Weighted Anderson clusters for a spin-½ Heisenberg strip with four sites, one square and one pendant spin per cell

Each cell n ∈ ℤ has spins aₙ, bₙ, cₙ and dₙ of length ½ (ħ = 1), and

H = Σₙ [aₙ·bₙ + aₙ·cₙ + cₙ·dₙ + cₙ·cₙ₊₁ + dₙ·aₙ₊₁].

Bound the ground-state energy per cell, e, by sharing each coupling among its copies in a finite cluster, equally and then optimally.

Gaps and percentage ranges come from the printed, rounded bounds, and the ranges are rounded outwards (lower ends down, upper ends up).

If the translates of K add up to H, then e is at least K's lowest level. All bounds are verified and rounded outwards. On the consecutive sites c₁, d₁, a₂, b₂, c₂ (written c₁…c₂), equal shares give

K = a₂·b₂ + a₂·c₂ + c₁·d₁ + c₁·c₂ + d₁·a₂.

The sectors of K begin at −2.202 for total spin ½ (5 multiplets), −0.991 for 3/2 (4) and 1.25 for 5/2 (1). The lowest is a root of 64λ³ + 208λ² + 140λ − 17. So e ≥ −2.202.

On c₁…a₃, equal shares give

K = a₂·b₂ + a₂·c₂ + (1/2) (c₁·d₁ + c₂·d₂ + d₁·a₂ + d₂·a₃) + c₁·c₂.

The sectors of K begin at −2.213 for total spin ½ (14 multiplets), −1.678 for 3/2 (14), −0.748 for 5/2 (6) and 1.25 for 7/2 (1). So e ≥ −2.213.

The lowest multiplet has ⟨c₁·d₁⟩ = −0.40 and ⟨c₂·d₂⟩ = −0.18; ⟨d₁·a₂⟩ = −0.30 and ⟨d₂·a₃⟩ = −0.70. To first order, moving part of a positive coupling to a copy with a higher mean raises the level. Optimizing and rounding gives

K = a₂·b₂ + a₂·c₂ + 0.3 c₁·d₁ + 0.7 c₂·d₂ + c₁·c₂ + 0.8 d₁·a₂ + 0.2 d₂·a₃.

The sectors of K begin at −2.110 for total spin ½, −1.846 for 3/2, −0.887 for 5/2 and 1.25 for 7/2. So e ≥ −2.110. This cluster's −2.109 in the table below uses the shares before rounding.

Matrix-product states of bond dimension χ give e ≤ −1.780 (χ = 2), −1.883 (χ = 4), −1.909 (χ = 8) and −1.916 (χ = 16 to 48). For 13 of the 30 clusters tried, picked by their results, the table has the lower bound with equal shares, that level's total spin, and the bound with optimized shares. A gap is the distance to −1.916 as a fraction of |e| ≈ 1.916.

cluster | spins | states | equal shares | total spin | gap | optimized | gap | time
c₁…c₂ | 5 | 32 | −2.202 | ½ | 15% | −2.202 | 15% | 0.02 s
c₁…d₂ | 6 | 64 | −2.148 | 0 | 12% | −2.146 | 12% | 0.02 s
c₁…a₃ | 7 | 128 | −2.213 | ½ | 16% | −2.109 | 10% | 0.06 s
a₁…d₂ | 8 | 256 | −2.211 | 0 | 15% | −2.099 | 9.6% | 0.09 s
a₁…a₃ | 9 | 512 | −2.221 | ½ | 16% | −2.079 | 8.5% | 0.2 s
b₁…b₃ | 9 | 512 | −2.177 | ½ | 14% | −2.109 | 10% | 0.1 s
c₁…c₃ | 9 | 512 | −2.047 | ½ | 6.8% | −1.984 | 3.5% | 0.1 s
d₁…d₃ | 9 | 512 | −2.088 | ½ | 9.0% | −2.075 | 8.3% | 0.1 s
c₁…d₃ | 10 | 1024 | −2.033 | 0 | 6.1% | −1.983 | 3.5% | 0.2 s
c₁…a₄ | 11 | 2048 | −2.061 | ½ | 7.6% | −1.974 | 3.0% | 0.3 s
d₁…c₄ | 12 | 4096 | −2.021 | 1 | 5.5% | −1.969 | 2.8% | 0.4 s
c₁…c₄ | 13 | 8192 | −2.006 | ½ | 4.7% | −1.954 | 2.0% | 0.8 s
c₁…d₄ | 14 | 16384 | −1.998 | 0 | 4.3% | −1.953 | 1.9% | 3 s

So −1.953 ≤ e ≤ −1.916. The lower bound comes from the row c₁…d₄, whose shares are listed below. Optimized, c₁…c₃ already beats the −1.998 of 14 spins with equal shares. The cluster b₁…b₃, which cuts a₁·b₁, a₁·c₁, c₀·c₁ on the left and a₃·c₃, c₂·c₃ on the right, leaves an optimized gap of 0.193, which is 2.8 times the 0.068 of c₁…c₃, which cuts a₁·c₁, c₀·c₁ on the left and c₃·d₃, c₃·c₄ on the right.

On c₁…d₄, the rounded shares below, listed from left to right, prove e ≥ −1.953. At the optimum, some state of the lowest level gives all copies of a term one mean. The means are uncertified.

term | copies' means at equal shares | new shares | common mean at the optimum | trial state
aₙ·bₙ | −0.54, −0.53, −0.53 | 0.24, 0.52, 0.24 | −0.535 | −0.556
aₙ·cₙ | −0.29, −0.27, −0.29 | 0.38, 0.5, 0.12 | −0.279 | −0.267
cₙ·dₙ | −0.53, −0.39, −0.42, −0.54 | 0.03, 0.46, 0.48, 0.03 | −0.452 | −0.474
cₙ·cₙ₊₁ | −0.38, −0.29, −0.33 | 0.24, 0.51, 0.25 | −0.316 | −0.272
dₙ·aₙ₊₁ | −0.37, −0.39, −0.38 | 0.17, 0.52, 0.31 | −0.370 | −0.348

The classical energy is −1.25, so fluctuations deepen it by 53.2 to 56.3%. Linear spin-wave theory gives −1.8364, above [−1.953, −1.916].

With coupling J on dₙ·aₙ₊₁, the cluster c₁…a₃ has these rounded best shares. The upper bounds use χ ≤ 16.

J | equal-share bound | shares of cₙ·dₙ | dₙ·aₙ₊₁ | e ≥ | e ≤
0.25 | −1.912 | 0.1, 0.9 | 0.2, 0.05 | −1.893 | −1.738
0.5 | −1.990 | 0.2, 0.8 | 0.4, 0.1 | −1.947 | −1.779
1.5 | −2.477 | 0.25, 0.75 | 1.25, 0.25 | −2.342 | −2.123
2 | −2.764 | 0.5, 0.5 | 1.75, 0.25 | −2.627 | −2.383